Positive operators on three qubits: is AB + BA ≥ 0?

X, Y, Z are Pauli matrices, and a string is a product of them. Show that A and B are nonnegative, and decide whether AB + BA ≥ 0, as it would be for numbers.
  (a) A = 6 + 3Z₁X₃ − X₂Z₃ + 4Y₂Y₃; B = 6 + X₂ + 4X₁Z₂ − Z₂Z₃
  (b) A = 4 + 2Z₁X₃ + X₂Z₃ + Y₂Y₃; B = 6 + X₂ − 2X₁Z₂ + 3Z₂Z₃
  (c) A = 6 + 4Z₁X₃ + 3X₂Z₃ − Y₂Y₃; B = 6 − X₂ + 2X₁Z₂ − 2Z₂Z₃
  (d) A = 7 + Z₁X₃ + 2X₂Z₃ + 4Y₂Y₃; B = 3 + X₂ + X₁Z₂ + Z₂Z₃

Bounds are rounded outwards (lower ones down, upper ones up).

(a) A sum Σ aP of mutually anticommuting strings squares to Σ a², so it is at least −√(Σ a²). Splitting the terms into such groups,
  3Z₁X₃ + 4Y₂Y₃ ≥ −√(9 + 16) = −5
  −X₂Z₃ ≥ −1
and A ≥ 0. Likewise
  X₂ + 4X₁Z₂ ≥ −√(1 + 16) = −√17
  −Z₂Z₃ ≥ −1
and B ≥ 5 − √17 ≥ 0.87. If A and B commuted, that would settle it. But AB − BA = 24iY₁Z₂X₃ + 6iZ₁Z₂Y₃ + 8iX₁Y₂Z₃ − 2iY₂ − 8iZ₂Y₃ + 32iX₁X₂Y₃.

Anticommuting pairs drop out of the symmetric product: AB + BA = 72 + 6Z₁X₂X₃ + 36Z₁X₃ − 2Z₃ − 12X₂Z₃ + 8X₂X₃ + 48Y₂Y₃ + 12X₂ + 48X₁Z₂ − 12Z₂Z₃. The question is whether M = AB + BA = 72 + 2H is nonnegative, where H = 3Z₁X₂X₃ + 18Z₁X₃ − Z₃ − 6X₂Z₃ + 4X₂X₃ + 24Y₂Y₃ + 6X₂ + 24X₁Z₂ − 6Z₂Z₃.

Take the state (unnormalized, with Z = 1 on ↑):
  2|↑↑↑⟩ − |↑↑↓⟩ − 3|↑↓↓⟩ − 4|↓↑↑⟩ + 2|↓↑↓⟩ − 3|↓↓↑⟩ − 6|↓↓↓⟩ on sites 1, 2 and 3, with ⟨X₂⟩ = 6/79, ⟨Z₃⟩ = −21/79, ⟨X₁Z₂⟩ = −56/79, ⟨Z₁X₃⟩ = −24/79, ⟨X₂X₃⟩ = 24/79, ⟨X₂Z₃⟩ = 42/79, ⟨Y₂Y₃⟩ = ⟨Z₁X₂X₃⟩ = −48/79, ⟨Z₂Z₃⟩ = 51/79
This gives ⟨H⟩ = 3·(−48/79) + 18·(−24/79) + 21/79 − 6·(42/79) + 4·(24/79) + 24·(−48/79) + 6·(6/79) + 24·(−56/79) − 6·(51/79) = −3477/79 ≤ −44.0126. Then ⟨M⟩ = 72 + 2·(−3477/79) = −1266/79 ≤ −16.0253, so the inequality is false. M's least eigenvalue (uncertified) is about −16.349.

(b) Grouping the terms,
  2Z₁X₃ + X₂Z₃ ≥ −√(4 + 1) = −√5
  Y₂Y₃ ≥ −1
and A ≥ 3 − √5 ≥ 0.76. Likewise
  X₂ + 3Z₂Z₃ ≥ −√(1 + 9) = −√10
  −2X₁Z₂ ≥ −2
and B ≥ 4 − √10 ≥ 0.83. But AB − BA = −8iY₁Z₂X₃ − 12iZ₁Z₂Y₃ + 4iX₁Y₂Z₃ − 6iY₂ − 2iZ₂Y₃ − 4iX₁X₂Y₃.

Now AB + BA = 48 + 4Z₁X₂X₃ + 24Z₁X₃ + 2Z₃ + 12X₂Z₃ − 6X₂X₃ + 12Y₂Y₃ + 8X₂ − 16X₁Z₂ + 24Z₂Z₃. The question is whether M = AB + BA = 48 + 2H is nonnegative, where H = 2Z₁X₂X₃ + 12Z₁X₃ + Z₃ + 6X₂Z₃ − 3X₂X₃ + 6Y₂Y₃ + 4X₂ − 8X₁Z₂ + 12Z₂Z₃.

Take the state:
  |↑↑↑⟩ + 3|↑↑↓⟩ − 6|↑↓↑⟩ + 2|↑↓↓⟩ + 2|↓↑↓⟩ + 4|↓↓↑⟩ + |↓↓↓⟩ on sites 1, 2 and 3, with ⟨X₂⟩ = 4/71, ⟨Z₃⟩ = 35/71, ⟨X₁Z₂⟩ = 56/71, ⟨Z₁X₃⟩ = −26/71, ⟨X₂X₃⟩ = −16/71, ⟨X₂Z₃⟩ = −28/71, ⟨Y₂Y₃⟩ = −24/71, ⟨Z₂Z₃⟩ = −59/71, ⟨Z₁X₂X₃⟩ = −48/71
This gives ⟨H⟩ = 2·(−48/71) + 12·(−26/71) + 35/71 + 6·(−28/71) − 3·(−16/71) + 6·(−24/71) + 4·(4/71) − 8·(56/71) + 12·(−59/71) = −1777/71 ≤ −25.0281. Then ⟨M⟩ = 48 + 2·(−1777/71) = −146/71 ≤ −2.0563, so the inequality is false. M's least eigenvalue is about −2.096.

(c) Grouping the terms,
  4Z₁X₃ + 3X₂Z₃ ≥ −√(16 + 9) = −5
  −Y₂Y₃ ≥ −1
and A ≥ 0. Likewise
  −X₂ + 2X₁Z₂ ≥ −√(1 + 4) = −√5
  −2Z₂Z₃ ≥ −2
and B ≥ 4 − √5 ≥ 1.76. But AB − BA = 16iY₁Z₂X₃ + 16iZ₁Z₂Y₃ − 12iX₁Y₂Z₃ + 12iY₂ − 2iZ₂Y₃ − 4iX₁X₂Y₃.

Now AB + BA = 72 − 8Z₁X₂X₃ + 48Z₁X₃ − 6Z₃ + 36X₂Z₃ − 4X₂X₃ − 12Y₂Y₃ − 12X₂ + 24X₁Z₂ − 24Z₂Z₃. The question is whether M = AB + BA = 72 + 2H is nonnegative, where H = −4Z₁X₂X₃ + 24Z₁X₃ − 3Z₃ + 18X₂Z₃ − 2X₂X₃ − 6Y₂Y₃ − 6X₂ + 12X₁Z₂ − 12Z₂Z₃.

Take the state:
  5|↑↑↑⟩ − 2|↑↑↓⟩ − 2|↑↓↑⟩ + 2|↑↓↓⟩ − 5|↓↑↑⟩ + |↓↑↓⟩ + 3|↓↓↑⟩ + 5|↓↓↓⟩ on sites 1, 2 and 3, with ⟨X₂⟩ = ⟨Z₁X₃⟩ = −48/97, ⟨Z₃⟩ = 29/97, ⟨X₁Z₂⟩ = −62/97, ⟨X₂X₃⟩ = −16/97, ⟨X₂Z₃⟩ = −52/97, ⟨Y₂Y₃⟩ = 44/97, ⟨Z₂Z₃⟩ = 61/97, ⟨Z₁X₂X₃⟩ = 72/97
This gives ⟨H⟩ = −4·(72/97) + 24·(−48/97) − 3·(29/97) + 18·(−52/97) − 2·(−16/97) − 6·(44/97) − 6·(−48/97) + 12·(−62/97) − 12·(61/97) = −3883/97 ≤ −40.0309. Then ⟨M⟩ = 72 + 2·(−3883/97) = −782/97 ≤ −8.0618, so the inequality is false. M's least eigenvalue is about −8.302.

(d) Grouping the terms,
  Z₁X₃ + 4Y₂Y₃ ≥ −√(1 + 16) = −√17
  2X₂Z₃ ≥ −2
and A ≥ 5 − √17 ≥ 0.87. Likewise
  X₂ + X₁Z₂ ≥ −√(1 + 1) = −√2
  Z₂Z₃ ≥ −1
and B ≥ 2 − √2 ≥ 0.58. But AB − BA = 2iY₁Z₂X₃ − 2iZ₁Z₂Y₃ − 4iX₁Y₂Z₃ − 4iY₂ − 8iZ₂Y₃ + 8iX₁X₂Y₃.

Now AB + BA = 42 + 2Z₁X₂X₃ + 6Z₁X₃ + 4Z₃ + 12X₂Z₃ − 8X₂X₃ + 24Y₂Y₃ + 14X₂ + 14X₁Z₂ + 14Z₂Z₃. The question is whether M = AB + BA = 42 + 2H is nonnegative, where H = Z₁X₂X₃ + 3Z₁X₃ + 2Z₃ + 6X₂Z₃ − 4X₂X₃ + 12Y₂Y₃ + 7X₂ + 7X₁Z₂ + 7Z₂Z₃.

Take these blocks side by side:
  3|↑⟩ + 2|↓⟩ on site 1, with ⟨X₁⟩ = 12/13, ⟨Z₁⟩ = 5/13
  3|↑↑⟩ + 2|↑↓⟩ − 6|↓↑⟩ + 3|↓↓⟩ on sites 2 and 3, with ⟨X₂⟩ = ⟨X₃⟩ = −12/29, ⟨Z₂⟩ = −16/29, ⟨Z₃⟩ = 16/29, ⟨X₂X₃⟩ = −3/29, ⟨X₂Z₃⟩ = −24/29, ⟨Y₂Y₃⟩ = −21/29, ⟨Z₂Z₃⟩ = −11/29
A term's mean is the product of its parts' means in the blocks. This gives ⟨H⟩ = (5/13)·(−3/29) + 3·(5/13)·(−12/29) + 2·(16/29) + 6·(−24/29) − 4·(−3/29) + 12·(−21/29) + 7·(−12/29) + 7·(12/13)·(−16/29) + 7·(−11/29) = −8208/377 ≤ −21.7718. Then ⟨M⟩ = 42 + 2·(−8208/377) = −582/377 ≤ −1.5437, so the inequality is false. M's least eigenvalue is about −1.896.